Anisotropic chiral Rabi model with a Stark term: third level of a sector

A doublet (σz = ±1, σ₊ = σ₋† = |↑⟩⟨↓|) couples to untruncated oscillators a and b. In units of a's quantum,
H = a†a + b†b + 0.1σz − 0.5σz a†a + 0.2(aσ₊ + a†σ₋) + (b†σ₊ + bσ₋).
Enclose the third-lowest eigenvalue E among the states that H connects to |0,0,↓⟩ (no quanta in a, none in b).

Bounds are rounded outwards (lower ones down, upper ones up). Gaps come from the printed numbers.

aσ₊ annihilates |0,0,↓⟩, and b†σ₊ and a†σ₋ alternately generate |0,0,↓⟩, |0,1,↑⟩, |1,1,↓⟩, |1,2,↑⟩, |2,2,↓⟩, …. In this chain d(n) = ⟨n|H|n⟩ and β(n) = ⟨n−1|H|n⟩², counting sites from 0.
|j,j,↓⟩: d(2j) = j + j − 0.1 + 0.5j = 2.5j − 0.1, β(2j) = 0.04j.
|j,j+1,↑⟩: d(2j+1) = j + (j+1) + 0.1 − 0.5j = 1.5j + 1.1, β(2j+1) = j+1.
Thus d = −0.1, 1.1, 2.4, 2.6, 4.9, 4.1, 7.4, 5.6, … and β = 0, 1, 0.04, 2, 0.08, 3, 0.12, 4, ….

For any weight q > 0, a link can lower the energy by at most qψ(n)² + (β/q)ψ(n−1)², by a completed square. So H ≥ diag R, with R(n) = d(n) − q(n) − β(n+1)/q(n+1) and q(0) = 0. For the tail, q(2j) = 0.625j and q(2j+1) = 0.625(j+1) give
R(2j) = 2.5j − 0.1 − 0.625j − 1.6 = 1.875j − 1.7,
R(2j+1) = 1.5j + 1.1 − 0.625(j+1) − 0.064 = 0.875j + 0.411.
Beyond site 5, R(n) ≥ R(7) = 3.036 ≥ x = 1.684, so there the pivots of H − x, eliminated inwards by p(n) = d(n) − x − β(n+1)/p(n+1), are at least q(n). From q(6) = 1.875, rounding down:
p(5): 2.416 − 0.12/1.875 → 2.352
p(4): 3.216 − 3/2.352 → 1.94
p(3): 0.916 − 0.08/1.94 → 0.874
p(2): 0.716 − 2/0.874 → −1.573
p(1): −0.584 + 0.04/1.573 → −0.559
p(0): −1.784 + 1/0.559 → 0.004
With two negative pivots, Sylvester's law of inertia allows at most two levels below x, so E ≥ 1.684.

Cutting the chain after site 5 can only raise each level (Ritz). At x = 1.687, rounding up:
p(5): 2.413 → 2.413
p(4): 3.213 − 3/2.413 → 1.97
p(3): 0.913 − 0.08/1.97 → 0.873
p(2): 0.713 − 2/0.873 → −1.577
p(1): −0.587 + 0.04/1.577 → −0.561
p(0): −1.787 + 1/0.561 → −0.004
Three are negative, so E < 1.687.

Likewise, with more digits and enough sites to converge, for levels 1 to 4:
level | uncoupled | lower | upper
1 | −0.1 | −0.6702 | −0.6701
2 | 1.1 | 1.0461 | 1.0462
3 | 2.4 | 1.6854 | 1.6855
4 | 2.6 | 2.6959 | 2.6960
Levels 2 and 3 stay at least 0.639 apart.

Levels 2 to 4 have the mean spacing D ≈ 0.825. Each row is a separate certificate, whose pivots keep more digits than the worked ones.
last site kept | lower (pivots) | upper (chain cut there) | gap/D | time
2 | 1.28 (tail) | 2.45 | 1.4 | 3 ms
3 | 1.6847 | 1.6868 | 0.0025 | 2 ms
4 | 1.68521 | 1.68598 | 9.3e-4 | 2 ms
5 | 1.685463 | 1.685486 | 2.8e-5 | 3 ms
6 | 1.6854757 | 1.6854786 | 3.5e-6 | 3 ms
7 | 1.685476967 | 1.685476999 | 3.9e-8 | 4 ms
(tail): set by the least R further out.

The uncertified eigenvector's largest weights are 72.8% on |0,1,↑⟩, 22.8% on |0,0,↓⟩ and 3.1% on |1,2,↑⟩, with ⟨a†a⟩ ≈ 0.0445, ⟨b†b⟩ ≈ 0.804 and ⟨σz⟩ ≈ 0.518.